Anisotropic two-mode Rabi model: lowest level of a sector

A doublet (σz = ±1, σ₊ = σ₋† = |↑⟩⟨↓|) couples to untruncated oscillators a and b. In units of a's quantum,
H = a†a + 1.25b†b + 1.5σz + 0.6(abσ₊ + a†b†σ₋) + 0.2(a†b†σ₊ + abσ₋).
Enclose the lowest energy E among the states that H connects to |0,0,↓⟩ (no quanta in a, none in b).

Bounds are rounded outwards (lower ones down, upper ones up). Gaps, misses and percentage errors come from the printed numbers.

abσ₊ annihilates |0,0,↓⟩, and a†b†σ₊ and a†b†σ₋ alternately generate |0,0,↓⟩, |1,1,↑⟩, |2,2,↓⟩, |3,3,↑⟩, |4,4,↓⟩, …. In this chain d(n) = ⟨n|H|n⟩ and β(n) = ⟨n−1|H|n⟩², counting sites from 0.
|2j,2j,↓⟩: d(2j) = 2j + 1.25(2j) − 1.5 = 4.5j − 1.5, β(2j) = 0.36(2j)².
|2j+1,2j+1,↑⟩: d(2j+1) = (2j+1) + 1.25(2j+1) + 1.5 = 4.5j + 3.75, β(2j+1) = 0.04(2j+1)².
Thus d = −1.5, 3.75, 3, 8.25, 7.5, 12.75, 12, 17.25, … and β = 0, 0.04, 1.44, 0.36, 5.76, 1, 12.96, 1.96, ….

For any weight q > 0, a link can lower the energy by at most qψ(n)² + (β/q)ψ(n−1)², by a completed square. So H ≥ diag R, with R(n) = d(n) − q(n) − β(n+1)/q(n+1) and q(0) = 0. The weights q(2j) = 2(2j) and q(2j+1) = 2(2j+1) give
R(2j) = 4.5j − 1.5 − 2(2j) − 0.02(2j+1) = 0.46j − 1.52,
R(2j+1) = 4.5j + 3.75 − 2(2j+1) − 0.18(2j+2) = 0.14j + 1.39.
So R = −1.52, 1.39, −1.06, 1.53, −0.6, … and E ≥ R(0) = −1.52.

Now keep sites 0 to 3 exact. Beyond site 3, R(n) ≥ R(4) = −0.6 ≥ x = −1.5083, so there the pivots of H − x, eliminated inwards by p(n) = d(n) − x − β(n+1)/p(n+1), are at least q(n). From q(4) = 8, rounding down:
p(3): 9.7583 − 5.76/8 → 9.0383
p(2): 4.5083 − 0.36/9.0383 → 4.4684
p(1): 5.2583 − 1.44/4.4684 → 4.936
p(0): 0.0083 − 0.04/4.936 → 0.0001
All are positive, so E ≥ −1.5083. The state ψ = (100, −4, 1) has Σψ² = 10017 and Σdψ² = −15000 + 60 + 3 = −14937, and the links subtract 2(400√0.04 + 4√1.44) ≥ 169.6, so ⟨H⟩ ≤ (−14937 − 169.6)/10017 ≤ −1.508.

The coupling lowers the level by S = d(0) − E ≈ 0.00810. Each row is a separate certificate, whose pivots keep more digits than the worked ones.
last site kept | lower (pivots) | upper (chain cut there) | gap/S | time
1 | −1.50817 | −1.50760 | 0.070 | 3 ms
2 | −1.5081064 | −1.5080993 | 8.8e-4 | 4 ms
3 | −1.50810401 | −1.50810365 | 4.4e-5 | 3 ms
4 | −1.5081039660 | −1.5081039622 | 4.7e-7 | 3 ms

The bound −1.52 misses by 147% of S, of which 41% is ⟨R⟩ − R(0) and 59% the dropped squares. Uncertified, ⟨a†a⟩ ≈ 0.00188, ⟨b†b⟩ ≈ 0.00188 and ⟨σz⟩ ≈ −0.997.

Second-order perturbation theory about site 0 gives −1.5 − 0.04/5.25 ≈ −1.507619, which is too high by 6.0% of S. Fourth order adds (0.04/5.25²)(0.04/5.25 − 1.44/4.5) ≈ −0.000453, and the sum, −1.508072, is too high by 0.39% of S. Without the odd links (rotating-wave approximation) the lowest level is the unpaired |0,0,↓⟩, at −1.5, which is too high by 100% of S.

With the couplings scaled by λ, new round weights, and the miss and S taken from each row's upper bound:
λ | bound from the least R | E | its miss/S
0.25 | −1.501250 | [−1.500478, −1.500477] | 162%
0.5 | −1.50500 | [−1.50194, −1.50193] | 159%
1.5 | −1.5563 | [−1.5199, −1.5198] | 184%
2 | −1.6280 | [−1.5404, −1.5403] | 218%